Density-matrix bounds for GeF₂ as the Ge–F1 bond stretches, (6e, 6o)

The model geometry is C2v, with these bond lengths in Å: each Ge–F 1.75. Angle: F1–Ge–F2 97°. From there Ge–F1 is set to r = 1.5, 1.75, 2.1, 2.5, 3, 3.5 and 4.4 Å, the pieces moving rigidly. At each point H is the Coulomb Hamiltonian of 6 electrons in the 6 natural orbitals of a ¹A′ CASSCF/cc-pVDZ solution, with 22 inner orbitals (16 a′, 6 a″) kept full. This finite model is defined by its integrals in double precision, and its lower bounds say nothing about the continuum.

Orbitals at 1.75 Å (Cs labels; main atomic weights; outer means beyond the valence shells):
1 (a′): σ(Ge–F); F 2p 70%, Ge 4s 16%
2 (a′): σ(Ge–F); F 2p 80%, Ge 4p 11%
3 (a′): on Ge; Ge 4s 69%, Ge 4p 24%
4 (a″): Ge 4pπ
5 (a′): σ*(Ge–F); Ge 4p 44%, F 2p 13%, non-valence 27%
6 (a′): partly outer

E(r) is H's lowest singlet eigenvalue, in millihartree (mEh) from −2274.288 hartree. The correlation energy will mean its depth below the restricted Hartree–Fock solution of H that is reached from Φ, the closed-shell determinant of these orbitals with most weight in that state. How do the lower bounds hold up along this path, and do MP2 or coupled cluster fall below them?

Energy bounds are rounded outwards (lower ones down, upper ones up), and MP2, CCSD and CCSD(T) energies towards E. The bounds' gaps, and the percentages that follow, come from the printed numbers, and are rounded up where marked ≤.

⟨H⟩ is linear in the one- and two-electron density matrices (the moments), so its minimum under conditions that every state obeys is a lower bound, here certified in interval arithmetic. The minimizing moments are called the optimum. With annihilators a, occupations n = a†a and their total N, ⟨B†B⟩ ≥ 0 for any linear combination B of monomials aa (D), a†a† (Q) or a†a (G). For aaa (T1) or a†aa (T2), the three-electron terms cancel in ⟨B†B + BB†⟩ ≥ 0. The moments are spin-invariant, and obey the sum rules ⟨X(N − 6)⟩ = ⟨XS_z⟩ = 0 for X = 1 or a†a.

Full CI gives the trial state Ψ (¹A′), which is numerically exact, so the gaps below are the lower bounds' own slack.
r | natural occupations | weight of Φ | correlation energy | E ≤
1.5 Å | 1.99 1.99 1.94 0.06 0.02 0.01 | 0.96 | 50.6 | −0.625
1.75 Å | 1.99 1.98 1.94 0.06 0.02 0.01 | 0.96 | 55.2 | −55.794
2.1 Å | 1.98 1.97 1.94 0.06 0.03 0.02 | 0.95 | 62.3 | −22.606
2.5 Å | 1.98 1.95 1.91 0.09 0.05 0.02 | 0.92 | 74.8 | 34.924
3 Å | 1.98 1.95 1.70 0.30 0.05 0.02 | 0.82 | 111 | 82.802
3.5 Å | 1.98 1.95 1.38 0.62 0.04 0.02 | 0.67 | 160 | 101.002
4.4 Å | 1.98 1.95 1.10 0.90 0.04 0.02 | 0.53 | 218 | 107.197

Lower bounds, with each gap as a share of the correlation energy:
r | DQ | DQG | DQG+T1 | DQG+T1+T2
1.5 Å | −22.7 (44%) | −1.285 (1.3%) | −0.726 (0.20%) | −0.627 (≤ 0.0040%)
1.75 Å | −80.4 (45%) | −56.692 (1.6%) | −55.923 (0.23%) | −55.798 (0.0072%)
2.1 Å | −49.4 (43%) | −23.933 (2.1%) | −22.781 (0.28%) | −22.611 (0.0080%)
2.5 Å | 6.9 (37%) | 33.115 (2.4%) | 34.671 (0.34%) | 34.916 (0.011%)
3 Å | 56.4 (24%) | 80.852 (1.8%) | 82.468 (0.30%) | 82.793 (0.0081%)
3.5 Å | 74.9 (16%) | 99.231 (1.1%) | 100.716 (0.18%) | 100.993 (0.0056%)
4.4 Å | 80.9 (12%) | 105.401 (0.82%) | 107.039 (0.072%) | 107.189 (0.0037%)
mean seconds | 0.03 | 0.05 | 0.1 | 0.5

Next is the DQG optimum, uncertified. An eigenvalue is the least value of a condition's mean square over B with coefficients of norm 1 (– if above −10⁻⁵).
r | DQG gap | largest difference from Ψ's occupations | T1 eigenvalue | T2 eigenvalue | gap closed by T1
1.5 Å | 0.660 | 0.0016 | −0.0011 | −0.0017 | 85%
1.75 Å | 0.898 | 0.0021 | −0.0015 | −0.0023 | 86%
2.1 Å | 1.327 | 0.0034 | −0.0026 | −0.0043 | 87%
2.5 Å | 1.809 | 0.0057 | −0.0045 | −0.0077 | 86%
3 Å | 1.950 | 0.0080 | −0.0061 | −0.0081 | 83%
3.5 Å | 1.771 | 0.0070 | −0.011 | −0.014 | 84%
4.4 Å | 1.796 | 0.0073 | −0.013 | −0.019 | 91%

At 1.75 Å, Ψ has the leading weights |222000⟩ 0.955, |220200⟩ 0.028, |112011⟩ 0.0062 (digits are occupations of that point's natural orbitals, in order). The DQG optimum violates T1, for example on orbitals 1, 2 [σ(Ge–F)], 3 [on Ge], 5 [σ*(Ge–F)] and 6 [partly outer]. Take B₁ = a₆↓a₃↑a₁↑ and B₂ = a₅↓a₂↑a₁↑ (braces are anticommutators).
rounded mean of | Ψ | DQG
{B₁†, B₁} = n₁↑n₃↑n₆↓ + (1−n₁↑)(1−n₃↑)(1−n₆↓) = 1 − n₁↑ − n₃↑ − n₆↓ + n₁↑n₃↑ + n₁↑n₆↓ + n₃↑n₆↓ | 0.0037 | 0.0027
{B₂†, B₂} = n₁↑n₂↑n₅↓ + (1−n₁↑)(1−n₂↑)(1−n₅↓) | 0.0009 | 0.0011
{B₁†, B₂} = [n₁↑ + (1−n₁↑)]a†₃↑a†₆↓a₅↓a₂↑ = a†₃↑a†₆↓a₅↓a₂↑ | −0.0017 | −0.0026
In the last column the cross term's size exceeds the Cauchy–Schwarz limit √(0.0027×0.0011) = 0.0017. For B = B₁ + B₂, ⟨B†B + BB†⟩ = 0.0027 + 0.0011 − 2×0.0026 = −0.0014, against 0.0012 in Ψ. Alone, this 2×2 block gives E ≥ −56.666, closing 2.9% of the gap.

That optimum also violates T2, for example on orbitals 1, 2 [σ(Ge–F)] and 3 [on Ge]. Take B₁ = a†₁↓a₃↑a₂↑ and B₂ = a†₂↓a₃↑a₁↑.
rounded mean of | Ψ | DQG
{B₁†, B₁} = (1−n₁↓)n₂↑n₃↑ + n₁↓(1−n₂↑)(1−n₃↑) = n₁↓ − n₁↓n₂↑ − n₁↓n₃↑ + n₂↑n₃↑ | 0.00296 | 0.00494
{B₂†, B₂} = n₁↑(1−n₂↓)n₃↑ + (1−n₁↑)n₂↓(1−n₃↑) | 0.00433 | 0.00192
{B₁†, B₂} = −[n₃↑ + (1−n₃↑)]a†₂↑a†₂↓a₁↓a₁↑ = −a†₂↑a†₂↓a₁↓a₁↑ | −0.00355 | −0.00358
In the last column the cross term's size exceeds the Cauchy–Schwarz limit √(0.00494×0.00192) = 0.00308. For B = B₁ + 2B₂, ⟨B†B + BB†⟩ = 0.00494 + 4×0.00192 − 4×0.00358 = −0.00170, against 0.00608 in Ψ. Alone, this 2×2 block gives E ≥ −56.687, closing 0.6% of the gap.

At 3 Å, where the DQG gap is largest in mEh, Ψ has the leading weights |222000⟩ 0.821, |220200⟩ 0.145, |202020⟩ 0.018. The DQG optimum violates T1, for example on orbitals 1 [σ(Ge–F2)], 2 [on Ge], 4 [σ*(Ge–F1)] and 5 [Ge 4pπ]. Take B₁ = a₅↑a₄↑a₁↓ and B₂ = a₅↑a₄↑a₂↓.
rounded mean of | Ψ | DQG
{B₁†, B₁} = n₁↓n₄↑n₅↑ + (1−n₁↓)(1−n₄↑)(1−n₅↑) = 1 − n₁↓ − n₄↑ − n₅↑ + n₁↓n₄↑ + n₁↓n₅↑ + n₄↑n₅↑ | 0.0095 | 0.0070
{B₂†, B₂} = n₂↓n₄↑n₅↑ + (1−n₂↓)(1−n₄↑)(1−n₅↑) | 0.0013 | −0.0006
{B₁†, B₂} = [n₄↑n₅↑ − (1−n₄↑)(1−n₅↑)]a†₁↓a₂↓ = −(1 − n₄↑ − n₅↑)a†₁↓a₂↓ | −0.0028 | −0.0044
The last column's −0.0006 for B₂ is already impossible, and the cross term makes it worse. For B = B₁ + 2B₂, ⟨B†B + BB†⟩ = 0.0070 − 4×0.0006 − 4×0.0044 = −0.0130, against 0.0035 in Ψ. Alone, this 2×2 block gives E ≥ 80.891, closing 2.0% of the gap.

That optimum also violates T2, for example on orbitals 1 [σ(Ge–F2)], 2 [on Ge], 4 [σ*(Ge–F1)] and 6 [σ*(Ge–F2)]. Take B₁ = a†₄↓a₆↑a₂↓ and B₂ = a†₄↓a₆↑a₁↓.
rounded mean of | Ψ | DQG
{B₁†, B₁} = n₂↓(1−n₄↓)n₆↑ + (1−n₂↓)n₄↓(1−n₆↑) = n₄↓ − n₂↓n₄↓ + n₂↓n₆↑ − n₄↓n₆↑ | 0.0104 | 0.0064
{B₂†, B₂} = n₁↓(1−n₄↓)n₆↑ + (1−n₁↓)n₄↓(1−n₆↑) | 0.0012 | −0.0003
{B₁†, B₂} = [(1−n₄↓)n₆↑ − n₄↓(1−n₆↑)]a†₂↓a₁↓ = −(n₄↓ − n₆↑)a†₂↓a₁↓ | 0.0030 | 0.0044
The last column's −0.0003 for B₂ is already impossible, and the cross term makes it worse. For B = B₁ − 2B₂, ⟨B†B + BB†⟩ = 0.0064 − 4×0.0003 − 4×0.0044 = −0.0124, against 0.0032 in Ψ. Alone, this 2×2 block gives E ≥ 80.891, closing 2.0% of the gap.

At 4.4 Å, Ψ has the leading weights |222000⟩ 0.534, |220200⟩ 0.436, |202020⟩ 0.012. The DQG optimum violates T1, for example on orbitals 2 [on Ge], 3 [σ(Ge–F1)], 4 [σ*(Ge–F1)] and 5 [Ge 4pπ]. Take B₁ = a₅↑a₃↑a₂↓ and B₂ = a₅↑a₄↓a₂↑.
rounded mean of | Ψ | DQG
{B₁†, B₁} = n₂↓n₃↑n₅↑ + (1−n₂↓)(1−n₃↑)(1−n₅↑) = 1 − n₂↓ − n₃↑ − n₅↑ + n₂↓n₃↑ + n₂↓n₅↑ + n₃↑n₅↑ | 0.001 | 0.002
{B₂†, B₂} = n₂↑n₄↓n₅↑ + (1−n₂↑)(1−n₄↓)(1−n₅↑) | 0.001 | 0.000
{B₁†, B₂} = [n₅↑ + (1−n₅↑)]a†₂↓a†₃↑a₄↓a₂↑ = a†₂↓a†₃↑a₄↓a₂↑ | 0.000 | 0.008
In the last column B₂ has a mean square of about zero, which by Cauchy–Schwarz leaves no room for such a cross term. For B = B₁ − B₂, ⟨B†B + BB†⟩ = 0.002 + 0.000 − 2×0.008 = −0.014, against 0.002 in Ψ. Alone, this 2×2 block, the better of two tried, gives E ≥ 105.937, closing 30% of the gap.

MP2, CCSD (iterated from the CISD amplitudes) and CCSD(T) are floating-point values for the same H, on the restricted Hartree–Fock solution that Φ relaxes to. A value below a lower bound is marked with the first rung that shows it. Unmarked values lie above E.
r | HOMO–LUMO gap (hartree) | MP2 | CCSD | CCSD(T)
1.5 Å | 0.56 | 16.6 | −0.508 | −0.580
1.75 Å | 0.56 | −36.7 | −55.654 | −55.738
2.1 Å | 0.55 | −0.6 | −22.428 | −22.532
2.5 Å | 0.48 | 62.2 | 35.120 | 35.010
3 Å | 0.38 | 126.8 | 82.964 | 82.869
3.5 Å | 0.25 | 164.0 | 101.038 | 101.021
4.4 Å | 0.15 | 161.9 | 107.237 | 107.178 < DQG+T1+T2
CCSD(T) is below this H's exact energy at 4.4 Å, by at least 107.189 − 107.178 = 0.011 mEh (0.0050% of the correlation energy).

One point's lower bound and another's upper bound enclose E(4.4 Å) − E(1.75 Å), which the trial energies put at 162.991.
conditions | at least | at most | width over that
DQG | 105.401 − (−55.794) = 161.195 | 107.197 − (−56.692) = 163.889 | 1.7%
DQG+T1 | 107.039 − (−55.794) = 162.833 | 107.197 − (−55.923) = 163.12 | 0.18%
DQG+T1+T2 | 107.189 − (−55.794) = 162.983 | 107.197 − (−55.798) = 162.995 | 0.0074%
DQ proves that 1.75 Å is the lowest of these points in this orbital space.